A donor near a hard surface in a strong magnetic field

A unit charge sits at the origin, and the electron is kept to −0.5 < z by a hard wall, with no image forces. In effective atomic units the nonrelativistic electron has H = ½(p + A)² − 50 − 1/r, with A = 50(−y, x, 0), so B = 100, and the lowest Landau level is at 0. In the 3D continuum, enclose E, the second level with L_z = −2.

Bounds, including those on constants and percentages, are rounded outwards (lower ones down, upper ones up), as are the least and greatest depths; even an exact value may get a small safety margin. Gaps and percentages come from the printed numbers.

The Landau level n costs 100n. Let Vₙ(z) be the attraction's element between levels 0 and n. A unit charge at the origin has V₀ = √50·[(3 − 4ζ² + 4ζ⁴)g + 6ζ − 4ζ³]/8, with ζ = √50·|z| and g = √π exp(ζ²) erfc ζ. That peaks at (3/8)√(50π) ≤ 4.7, where (Vₙ/V₀)² = 1/12, 3/128 and 5/512 for n = 1, 2, 3, and falls as 1/|z| − 0.03/|z|³. On n ≥ 1, a computed matrix norm gives 1/r ≤ 0.53n√B, so the attraction uses at most 0.53/√100 ≤ 0.054 of those levels' cost. Completing the square on them puts E between the second levels of the 1D wells V₀ and
  W = V₀ + Y/0.946,  Y = Σ Vₙχₙ over all n ≥ 1.
Freezing z gives χₙ = Vₙ/(100n), and Schur's test allows the smoothed χₙ = (100n + ½p_z²)⁻¹Vₙ, taken on the whole line. The table's Y is summed from unrounded Vₙ.
z | axial attraction | V₀ | V₁ | V₂ | frozen Y | smoothed Y
0 | ∞ | 4.70 | 1.36 | 0.72 | 0.022 | 0.018
0.05 | 20.0 | 4.53 | 1.22 | 0.60 | 0.017 | 0.015
0.1 | 10.0 | 4.14 | 0.946 | 0.41 | 0.010 | 0.0095
0.2 | 5.00 | 3.29 | 0.506 | 0.15 | 0.0027 | 0.0030
0.4 | 2.50 | 2.15 | 0.154 | 0.024 | 2.4e-4 | 2.9e-4
1 | 1.00 | 0.972 | 0.0155 | 5.8e-4 | 2.4e-6 | 2.5e-6
4 | 0.250 | 0.250 | 2.69e-4 | 7.1e-7 | 7.2e-10 | 7.2e-10

The nodes of u″ = −q²u, q² = 2(depth + ε), count the levels below ε. Take ε = −0.288 with the frozen W's greatest depth in each step, and ε = −0.144 with V₀'s least. Start from u(−0.5) = 0, and carry q and u′/u unrounded.
z | greatest | q | final u′/u | least | q | final u′/u
−0.5 to −0.2 | 3.3 | 2.45 | 2.71 | 1.8 | 1.82 | 3.00
−0.2 to 0 | 4.73 | 2.98 | 0.424 | 3.29 | 2.51 | 0.979
0 to 0.14 | 4.73 | 2.98 | −0.844 | 3.78 | 2.70 | −0.0794
0.14 to 0.3 | 3.8 | 2.65 | −2.38 | 2.62 | 2.23 | −0.919
0.3 to 0.5 | 2.64 | 2.17 | −6.90 | 1.8 | 1.82 | −2.00
0.5 to 1.3 | 1.81 | 1.74 | 0.785 (after a node) | 0.755 | 1.11 | 2.78 (after a node)
1.3 to 1.7 | 0.759 | 0.971 | 0.292 | 0.581 | 0.935 | 1.11
1.7 to 2 | 0.583 | 0.768 | 0.102 | 0.495 | 0.838 | 0.670
2 to 2.4 | 0.498 | 0.648 | −0.0668 | 0.413 | 0.733 | 0.351
2.4 to 2.8 | 0.415 | 0.504 | −0.175 | 0.355 | 0.650 | 0.156
2.8 to 3.3 | 0.357 | 0.371 | −0.268 | 0.301 | 0.560 | −0.00483
3.3 to 3.9 | 0.303 | 0.173 | −0.341 | 0.255 | 0.471 | −0.142
3.9 to 4.6 | 0.256 | 0.253i | −0.389 | 0.216 | 0.379 | −0.273
4.6 to 6 | 0.218 | 0.374i | −0.417 | 0.166 | 0.210 | −0.555
Beyond 6 the depths 0.167 and 0 add a node if u′/u < −0.492 and −0.537. With 1 and 2 nodes, −0.288 ≤ E ≤ −0.144.

With fine steps, and χ₁ to χ_N smoothed and used in the trial f(z)(|0⟩ + Σχₙ|n⟩):
N | lower | upper | gap/binding | seconds
0 | −0.20684 | −0.20656 | 0.14% | 0.2
1 | −0.206816 | −0.206741 | 0.036% | 0.2
3 | −0.206813 | −0.206765 | 0.023% | 0.2
10 | −0.206813 | −0.206768 | 0.022% | 0.2
40 | −0.206813 | −0.206768 | 0.022% | 0.2
Relative gaps use the electron's binding energy at the best upper bound, 0.206768. The adiabatic approximation, which keeps V₀ alone, has its level between −0.206588 and −0.206560. So the fine steps account for a gap of at most 0.014%, and that approximation misses between 0.087% and 0.13% of the binding.

The adiabatic state has ⟨V₀⟩ ≈ 0.420, ⟨z⟩ ≈ 3.6 and √⟨z²⟩ ≈ 3.96 (uncertified), and rms distance from the axis √(6/100) ≈ 0.245.

Varying the wall's z:
wall's z | lower | upper
1 | −0.0693843 | −0.0693747
0 | −0.115917 | −0.115896
−0.2 | −0.147207 | −0.147175
−0.5 | −0.206813 | −0.206768
−1 | −0.268035 | −0.267979
−2 | −0.340211 | −0.340139